Lower bounds from smaller clusters, for charges (−1, −3, +3, +1) of masses (2, 1.5, 1, 1) in a plane

Four point charges move in a continuous plane, with H = Σ pᵢ²/2mᵢ + Σᵢ<ⱼ qᵢqⱼ/rᵢⱼ and ħ = 1. Particles 1 to 4 have charges −1, −3, +3, +1 and masses 2, 1.5, 1, 1. E is the bottom of the spectrum, at zero total momentum. Labels such as 13 name groups of particles. Bound E by splitting H.

Bounds are rounded outwards (lower ones down, upper ones up), with each ν in the sums over pairs rounded down. Gaps, and percentages of them, come from the printed numbers.

If H is split into pieces, E is at least the sum of their ground energies. An attraction −g/r with kinetic energy νk²/2, where the momentum k is conjugate to the separation, has the ground energy −2g²/ν. An isolated pair has ν = 1/mᵢ + 1/mⱼ:
attracting pairs | g | ν | energy alone
13 | 3 | 1.5 | −12
14 | 1 | 1.5 | −4/3
23 | 9 | 5/3 | −97.2
24 | 3 | 5/3 | −10.8

Drop the repulsions (12, 34) and divide each particle's kinetic energy equally among its attractions. Rounded down, the pairs get ν₁₃ = ν₁₄ = 0.75; ν₂₃ = ν₂₄ = 5/6, so E ≥ −2[9/0.75 + 1/0.75 + 81/(5/6) + 9/(5/6)] ≥ −242.67. Better, particle 1 gives all to 13; 2 gives all to 23; 3 gives 0.04 to 13 and 0.96 to 23; 4 gives 0.25 to 14 and 0.75 to 24. Then ν₁₃ = 0.54; ν₁₄ = 0.25; ν₂₃ = 1.626; ν₂₄ = 0.75, and E ≥ −2[9/0.54 + 1/0.25 + 81/1.626 + 9/0.75] ≥ −164.97.

At zero total momentum p₁ can be eliminated, and any combination Σcₙpₙ with cⱼ − cᵢ = 1 (and c₁ = 0) is conjugate to the separation of i and j. A semidefinite program picks
k₁₃ = 0.836p₂ + p₃ + 0.599p₄, ν₁₃ = 0.971
k₁₄ = 0.351p₂ + 0.334p₃ + p₄, ν₁₄ = 0.433
k₂₃ = −0.475p₂ + 0.525p₃ − 0.098p₄, ν₂₃ = 1.632
k₂₄ = −0.234p₂ − 0.156p₃ + 0.766p₄, ν₂₄ = 1.196
To three decimals, Σνk² is 1.166p₂² + 1.498p₃² + 1.499p₄² + 0.998p₂·p₃ + p₂·p₄ + 0.999p₃·p₄, and twice the kinetic energy is 1.167p₂² + 1.5p₃² + 1.5p₄² + p₂·p₃ + p₂·p₄ + p₃·p₄. Unrounded, the latter minus the former is positive semidefinite. So E ≥ −2[9/0.971 + 1/0.433 + 81/1.632 + 9/1.196] ≥ −137.48.

A triple can also keep part of a repulsion. Each takes a positive part of the kinetic form, which fixes its three ν (rounded here, with their shares of the isolated values; the rest of each is spent in triples that lack that pair). Its energy is at least inf (hφ)/φ for its Hamiltonian h and any φ > 0 (Barta). Here log φ is a polynomial of 255 terms in compactified distances, and Bernstein expansions verify the infimum. With optimized shares:
134: potential −0.09/r₁₃ − 0.6/r₁₄ + 0.09/r₃₄, with ν₁₃ = 0.2068 (14%), ν₁₄ = 0.7807 (52%), ν₃₄ = 0.2018 (10%). Its pair 14 alone would have −0.922, and the triple is above −0.951.
234: potential −4.23/r₂₃ − 2.94/r₂₄ + 2.91/r₃₄, with ν₂₃ = 0.7825 (47%), ν₂₄ = 0.9958 (60%), ν₃₄ = 0.7273 (36%). Its pair 23 alone would have −45.73, and the triple is above −46.003.
123: potential −2.91/r₁₃ − 4.77/r₂₃ + 2.97/r₁₂, with ν₁₃ = 0.9605 (64%), ν₂₃ = 0.8842 (53%), ν₁₂ = 0.4007 (34%). Its pair 23 alone would have −51.47, and the triple is above −51.858.
124: potential −0.4/r₁₄ − 0.06/r₂₄ + 0.03/r₁₂, with ν₁₄ = 0.5358 (36%), ν₂₄ = 0.2891 (17%), ν₁₂ = 0.0486 (4.2%). Its pair 14 alone would have −0.597, and the triple is above −0.655.
So E ≥ −0.951 − 46.003 − 51.858 − 0.655 ≥ −99.47.

From above, 200 correlated Gaussians give E ≤ −98.53, in ball arithmetic. Relative to that energy:
pieces | E ≥ | gap | seconds
pairs, equal shares | −242.67 | 146% | –
pairs, tuned shares | −164.97 | 67% | –
pairs, mixed momenta | −137.48 | 40% | 0.04
triples | −99.47 | 0.95% | 200
Thus −99.47 ≤ E ≤ −98.53, from the row for triples. Triples close 98% of the gap that pairs leave.

The rest is uncertified. The triples' own trial energies add up to −98.83, so up to about 68% of their gap comes from bounding them, and the rest from the splitting. With the repulsions dropped, the best triples would give about −135. In the Gaussian state the repulsion is 1.85 (12) and 1.78 (34), or 9.3% of the pairs' gap of 38.95. Each triple's mean in that state exceeds its bound. The last column is the loss, relative to |E|, of the best splitting without that triple and its copies.
triple | mean | excess, over all copies | loss without it
134 | −0.903 | 0.048 | under 0.5%
234 | −45.628 | 0.375 | 12%
123 | −51.404 | 0.454 | 18%
124 | −0.604 | 0.051 | under 0.5%

The relaxations' optimal ⟨1/r⟩, beside the Gaussian state's:
pairs | coupling | pairs' optimum | triples' optimum | Gaussians
12 | +3 | dropped | 2.0 | 0.618
13 | −3 | 12.4 | 2.3 | 0.639
14 | −1 | 9.24 | 3.0 | 2.67
23 | −9 | 22.1 | 21 | 21.6
24 | −3 | 10.0 | 2.1 | 0.610
34 | +3 | dropped | 1.8 | 0.594